Consistent marginals for the spin-1 compass–Heisenberg J₁–J₂ chain with a field along x

Each site n ∈ ℤ has a spin Sₙ of length 1 (ħ = 1), and

H = Σₙ [Sₙ·Sₙ₊₁ − 0.5 (SˣₙSˣₙ₊₁ + SᶻₙSᶻₙ₊₂) + 0.5 Sₙ·Sₙ₊₂ − 3 Sˣₙ].

Bound the ground-state energy per site, e, by requiring a cluster's density matrix to look translation invariant.

Gaps and percentages come from the printed, rounded numbers, unless stated otherwise.

On S₁S₂S₃, sharing each term equally among its copies gives

K = (1/2) (S₁·S₂ + S₂·S₃ + S₁·S₃) − (1/4) (Sˣ₁Sˣ₂ + Sˣ₂Sˣ₃) − (1/2) Sᶻ₁Sᶻ₃ − Sˣ₁ − Sˣ₂ − Sˣ₃,

whose translates add up to H. The lowest of the 27 levels of K is −2.2519. So e ≥ −2.2519 (bounds are verified and rounded outwards). Averaged over translations, the true state has the same reduced density matrix (marginal) on S₁S₂ and S₂S₃, and minimizing ⟨K⟩ under that condition raises the bound to −2.2071. To see what matters, each row below requires one more operator to have the same mean on all its copies in the cluster. Each was picked for its gain and simplicity, from up to 13 tried at that step.

operator | copies' means in the previous optimal density matrix | e ≥ | part of the full gain so far | lost if only this row is dropped (from unrounded values)
(Sˣₙ)² | 0.73, 0.50, 0.73 | −2.2153 | 82% | 42%
Sˣₙ(Sᶻₙ₊₁)² | 0.500, 0.547 | −2.2115 | 90% | 8%
(Sᶻₙ)²(Sˣₙ₊₁)² | 0.542, 0.510 | −2.2098 | 94% | 8%
(Sᶻₙ)² | 0.715, 0.735, 0.723 | −2.2078 | 98% | 4%

The multipliers of these conditions add terms that cancel between translates. Rounded, they give the certificate

K′ = 0.5 S₁·S₂ + 0.5 S₂·S₃ − 0.25 Sˣ₁Sˣ₂ − 0.25 Sˣ₂Sˣ₃ + 0.5 S₁·S₃ − 0.5 Sᶻ₁Sᶻ₃ − Sˣ₁ − Sˣ₂ − Sˣ₃ + 0.27 (Sˣ₁)² − 0.57 (Sˣ₂)² + 0.3 (Sˣ₃)² − 0.17 Sˣ₁(Sᶻ₂)² + 0.17 Sˣ₂(Sᶻ₃)² + 0.21 (Sᶻ₁)²(Sˣ₂)² − 0.21 (Sᶻ₂)²(Sˣ₃)² − 0.14 (Sᶻ₁)² + 0.22 (Sᶻ₂)² − 0.08 (Sᶻ₃)².

The lowest of the 27 levels of K′ is −2.2083. So e ≥ −2.2083. The last row's −2.2078 uses the multipliers before rounding, and the full −2.2071 uses all the conditions, in separate certificates.

Matrix-product states of bond dimension χ give e ≤ −2.159 (χ = 2) and −2.162 (χ = 4 to 32). The best product state found has −2.1250, so the correlation energy is about 0.0370. The table's three lower bounds impose no condition, equal means for the terms of H, and equal marginals. The gap from the third to −2.162 is given relative to the correlation energy.

cluster | states | no condition | terms of H | marginals | gap | time
S₁S₂S₃ | 27 | −2.2519 | −2.222 | −2.2071 | 122% | 0.03 s
S₁…S₄ | 81 | −2.288 | −2.187 | −2.178 | 43% | 0.2 s

Hence −2.178 ≤ e ≤ −2.162. The lower bound comes from the marginals on S₁…S₄, by a separate certificate that is not printed. On S₁…S₄, operators outside H close 36% of the gap left at −2.187.

uncertified mean (a selection) | optimum on 3 spins | on 4 | trial state
Sₙ·Sₙ₊₁ | −0.315 | −0.133 | −0.103
SˣₙSˣₙ₊₁ | 0.323 | 0.416 | 0.433
Sₙ·Sₙ₊₂ | 0.905 | 0.926 | 0.939
SᶻₙSᶻₙ₊₂ | 0.460 | 0.442 | 0.454
Sˣₙ | 0.651 | 0.693 | 0.695
(Sˣₙ)² | 0.669 | 0.712 | 0.722
Sˣₙ(Sᶻₙ₊₁)² | 0.518 | 0.527 | 0.533
(Sᶻₙ)²(Sˣₙ₊₁)² | 0.528 | 0.538 | 0.548

The optimum has entropy 0.61 bits on S₁S₂S₃ but 1.11 on S₁S₂, a drop that no translation-invariant state can have. On S₁…S₄ the drop is 0.35 bits.

With coefficient g on O = Sˣₙ, equal marginals within S₁…S₄ and freshly optimized trial states with χ ≤ 16 give:

g | e ≥ | e ≤ | product state | gap | ⟨O⟩ at the optimum | in the trial state
−0.75 | −1.242 | −1.217 | −1.070 | 17% | 0.148 | 0.162
−1.5 | −1.419 | −1.400 | −1.281 | 16% | 0.323 | 0.329
−3 | −2.178 | −2.162 | −2.1250 | 43% | 0.693 | 0.695
−4.5 | −3.526 | −3.515 | −3.500 | 73% | 0.987 | 0.991
−6 | −5.0153 | −5.0082 | −5.0000 | 87% | 0.996 | 0.998